Zero-point isotope shift between ²⁴Mg¹³⁰Te and ²⁶Mg¹³⁰Te

The ¹Σ⁺ state of ²⁴Mg¹³⁰Te, not rotating, is modelled in cm⁻¹ on the whole line by

H = −1.40711 d²/dx² + V, V = 22320y² + 300y³ − 400y⁴ − 400y⁵, y = 1 − e⁻ˣ < 1.

Here x = 1.3(r − 2.485) for a bond length r in Å, and the reduced mass 20.2468 u gives the kinetic coefficient K = 1.40711. V was fitted to CCSD(T)/def2-TZVPP energies from 2.22 to 2.84 Å (rms error 1 cm⁻¹ about its unrounded minimum) and made to keep a single well outside that range; the rounded numbers define H.

For ²⁶Mg¹³⁰Te (reduced mass 21.652 u) V is the same and K = 1.31579. With E(K) the lowest eigenvalue, bound Δ = E(1.40711) − E(1.31579), and the rms spread of r in ²⁴Mg¹³⁰Te. All claims are about this model, not about experiment.

Bounds, including derived ones and any figure marked "at least", are rounded outwards (lower ones down, upper ones up). Percentages of Δ come from the printed bounds, and ⟨V⟩ is the printed upper bound less the kinetic energy.

Sturm's theorem gives V ≥ 21820y², a Morse curve, so at each K used below

E(K) ≥ √(21820K) − K/4.

This is 174.87 for ²⁴Mg¹³⁰Te and 169.11 for ²⁶Mg¹³⁰Te. The state exp(−px − be⁻ˣ) has kinetic energy Kp/2. For ²⁴Mg¹³⁰Te, p = 125.51 and b = 126 give 88.303188 and ⟨V⟩ ≈ 88.550266, so E ≤ 176.853454, with energy variance 0.06639. For ²⁶Mg¹³⁰Te, p = 129.71 and b = 130.2 give 85.335560 and ⟨V⟩ ≈ 85.694461, so E ≤ 171.030021, with energy variance 0.03082. From V ≥ 21800y², the next levels are at least 522.2 and 505.1. Temple's inequality subtracts 0.06639/345.35 and 0.03082/334.07, leaving the lower bounds 176.853260 and 171.029928.

Subtracting gives 3.8 ≤ Δ ≤ 7.8 with the Morse bound. But H is linear in K, so E(K) is concave, and the slope Δ/0.09132 lies between those of chords reaching a distance h further out on either side, to fictitious masses. Errors in E are then multiplied by 0.09132/h, while curvature costs more as h grows. With h = 0.7, the Morse formula gives E(2.10711) ≥ 213.89 and E(0.61579) ≥ 115.76, so

(213.89 − 176.853454)/0.7 ≤ Δ/0.09132 ≤ (171.030021 − 115.76)/0.7, or 4.8 ≤ Δ ≤ 7.3.

The table repeats this with three grades of bound on E, each also calculated at the fictitious masses. The last multiplies the trial state by a sextic in y (4 ms per mass), which gives [176.8533827, 176.8533828] and [171.0299910, 171.0299911] for the two real ones.

Δ from | Morse | Temple | Temple, 7 functions
subtraction | [3.8, 7.8] | [5.82323, 5.82353] | [5.8233916, 5.8233918]
h = 0.7 | [4.8, 7.3] | [5.1, 7.1] | [5.1, 7.1]
h = 0.2 | [4.5, 7.0] | [5.53, 6.17] | [5.53, 6.17]
h = 0.05 | [1.9, 9.5] | [5.67, 5.99] | [5.67, 5.99]
h = 0.01 | [−13, 24] | [5.71, 5.94] | [5.71, 5.94]
h = 0.003 | [−55, 65] | [5.71, 5.93] | [5.72, 5.93]

With the Morse bound, chords at h = 0.7 narrow the width from 69% of Δ to 43%. With Temple's, subtraction (0.0052% of Δ) beats the best chords (3.8%, at h = 0.003). With 7 functions, subtraction (3.4×10⁻⁶% of Δ) beats the best chords (3.6%, at h = 0.003). The table's best ends give 5.8233916 ≤ Δ ≤ 5.8233918 cm⁻¹. The harmonic rule √22320·(√1.40711 − √1.31579) = 5.847137 is too high by at least 0.023; less the Morse term 0.09132/4 it is 5.824307, too high by at least 0.00091.

The slope dE/dK is ⟨−d²/dx²⟩. Chords to K = 1.40711 ± 0.001, with 11 functions, put it between 62.701 and 62.724, so Heisenberg's inequality gives Var x ≥ 1/(4·62.724). In the other direction, the sum rule Σₙ(Eₙ − E₀)|x₀ₙ|² = 1.40711 gives Var x ≤ 1.40711/(E₁ − E₀). From V ≥ 21800y², E₂ ≥ 866, and Lehmann's method with 10 functions proves E₁ − E₀ ≥ 351.603. Dividing by the scale 1.3 Å⁻¹, the rms spread of r in ²⁴Mg¹³⁰Te lies in [4.8563, 4.8663] pm. A grid solution has 4.862 pm, with 0.39% of the sum rule beyond n = 1 (both uncertified). The harmonic value 4.84674 pm is too low by at least 0.0095 pm.

Gaps and ratios use the printed bounds unless stated. Intermediate decimals and uncertified values are each rounded from full precision.